Ground-state phase diagram of the 3-state Potts model on the hexagonal lattice of chains

The infinite hexagonal lattice of chains consists of the integer points (x, y, z), with metric R² = 3x² + 3xy + 3y² + 2z². Each site has one of 3 colours s, and H = Σ J δ(sᵢ, sⱼ), counting each pair once, with couplings labelled by symmetry class.

class | R² | example | pairs per site
1 | 2 | (0,0,0) to (0,0,1) | 1
2 | 3 | (0,0,0) to (1,0,0) | 3
6 | 11 | (0,0,0) to (1,0,2), Δz = ±2 | 6

Bound the ground-state energy per site, E₀, for all real J₁, J₂ and J₆.

With spatial averages P = ⟨δ(sᵢ, sⱼ)⟩, the energy per site is E = J₁P₁ + 3J₂P₂ + 6J₆P₆. An inequality that holds in every state of a small cluster can be averaged over all the cluster's symmetry images. That makes it a linear constraint on these moments in any configuration, periodic or not. Below, a, b, c, … are the values on a cluster's sites, in order, and brackets give the classes of their pairs.

On the triangle a (0,0,0), b (0,1,0), c (1,0,2) [ab in class 2; ac, bc in 6], weights 1, 1, −1 give ⟨Σ N²⟩ = 3 + 2P₂ − 4P₆ ≥ 1, or L₁ = 1 + P₂ − 2P₆ ≥ 0. Here N is the total weight of the sites of one colour, and 3 integers with a given sum have the least Σ N² when as equal as possible.
On the parallelogram a (1,0,1), b (1,0,0), c (0,0,0), d (0,0,−1) [ab, cd in 1; bc in 2; da in 6], one of a = b, b = c, c = d, d ≠ a must fail. Their failure rates obey 2(1 − P₁) + (1 − P₂) + (P₆) ≥ 1, or L₂ = 2 − 2P₁ − P₂ + P₆ ≥ 0.
On a (0,0,0), b (1,0,0), c (0,0,1), d (1,0,1), e (0,1,2) [ac, bd in 1; ab, cd in 2; ad, bc, ce, de in a further class 3, with R² = 5; ae, be in 6], weights −1, −1, 1, 1, 1 give ⟨Σ N²⟩ = 5 − 4P₁ + 4P₂ − 4P₆ ≥ 1, or L₃ = 1 − P₁ + P₂ − P₆ ≥ 0.

These, with the obvious P₁ ≥ 0, P₂ ≥ 0, 1 − P₂ ≥ 0 and P₆ ≥ 0, enclose a polytope with 8 vertices. As E is linear, its least value at a vertex bounds E₀ from below.

vertex | k with Lₖ = 0 | P₁ | P₂ | P₆ | E
I | 1, 2, 3 | 1 | 1 | 1 | J₁ + 3J₂ + 6J₆
II | 1 | 0 | 1 | 1 | 3J₂ + 6J₆
III | 2, 3 | 1 | 0 | 0 | J₁
IV | – | 0 | 1 | 0 | 3J₂
V | 1 | 0 | 0 | 1/2 | 3J₆
VI | 2 | 1/2 | 1 | 0 | (J₁ + 6J₂)/2
VII | 1, 3 | 1/2 | 0 | 1/2 | (J₁ + 6J₆)/2
VIII | – | 0 | 0 | 0 | 0

Periodic structures realize these:
I: colour 1 everywhere.
II: colour 1 where z ≡ 0 mod 2; otherwise colour 2 (2-site cell).
III: colour 1 where x − y ≡ 0 mod 3; colour 2 for 1; otherwise colour 3 (3-site cell).
IV: colour 1 where z ≡ 0 mod 3; colour 2 for 1; otherwise colour 3 (3-site cell).
V: colour 1 where x − y − z ≡ 0 mod 3; colour 2 for 1; otherwise colour 3 (3-site cell).
VI: colour 1 where z ≡ 0, 1 mod 4; otherwise colour 2 (4-site cell).
VII: colour 1 where 2x − 2y − z ≡ 0, 1 mod 6; colour 2 for 2, 3; otherwise colour 3 (6-site cell).
VIII: colour 1 where 2x − 2y + 3z ≡ 0, 1 mod 6; colour 2 for 2, 3; otherwise colour 3 (6-site cell).

As all 8 are realized, the bound is always exact. A realized vertex is a ground state wherever no adjacent vertex (in brackets) is lower, for example:
II: J₁ ≥ 0 (I), J₆ ≤ 0 (IV), J₂ + J₆ ≤ 0 (V).
III: J₂ + 2J₆ ≥ 0 (I), 6J₂ ≥ J₁ (VI), 6J₆ ≥ J₁ (VII), J₁ ≤ 0 (VIII).
IV: J₆ ≥ 0 (II), J₁ ≥ 0 (VI), J₂ ≤ 0 (VIII).
V: J₂ + J₆ ≥ 0 (II), J₁ ≥ 0 (VII), J₆ ≤ 0 (VIII).
VI: J₁ + 12J₆ ≥ 0 (I), J₁ ≥ 6J₂ (III), J₁ ≤ 0 (IV).
VII: J₁ + 6J₂ + 6J₆ ≥ 0 (I), J₁ ≥ 6J₆ (III), J₁ ≤ 0 (V).
VIII: J₁ ≥ 0 (III), J₂ ≥ 0 (IV), J₆ ≥ 0 (V).

The last table starts from the box in which each moment has its own range, and admits the Lₖ by cluster size. It counts the region's vertices and those that a structure realizes. The searches whose results were kept took 0.01 s, with candidate clusters and inequalities already listed.

inequalities | vertices | realized | relative volume
none | 8 | 5 | 1.60
up to 3 sites | 8 | 6 | 1.20
up to 4 sites | 8 | 7 | 1.07
up to 5 sites | 8 | 8 | 1.00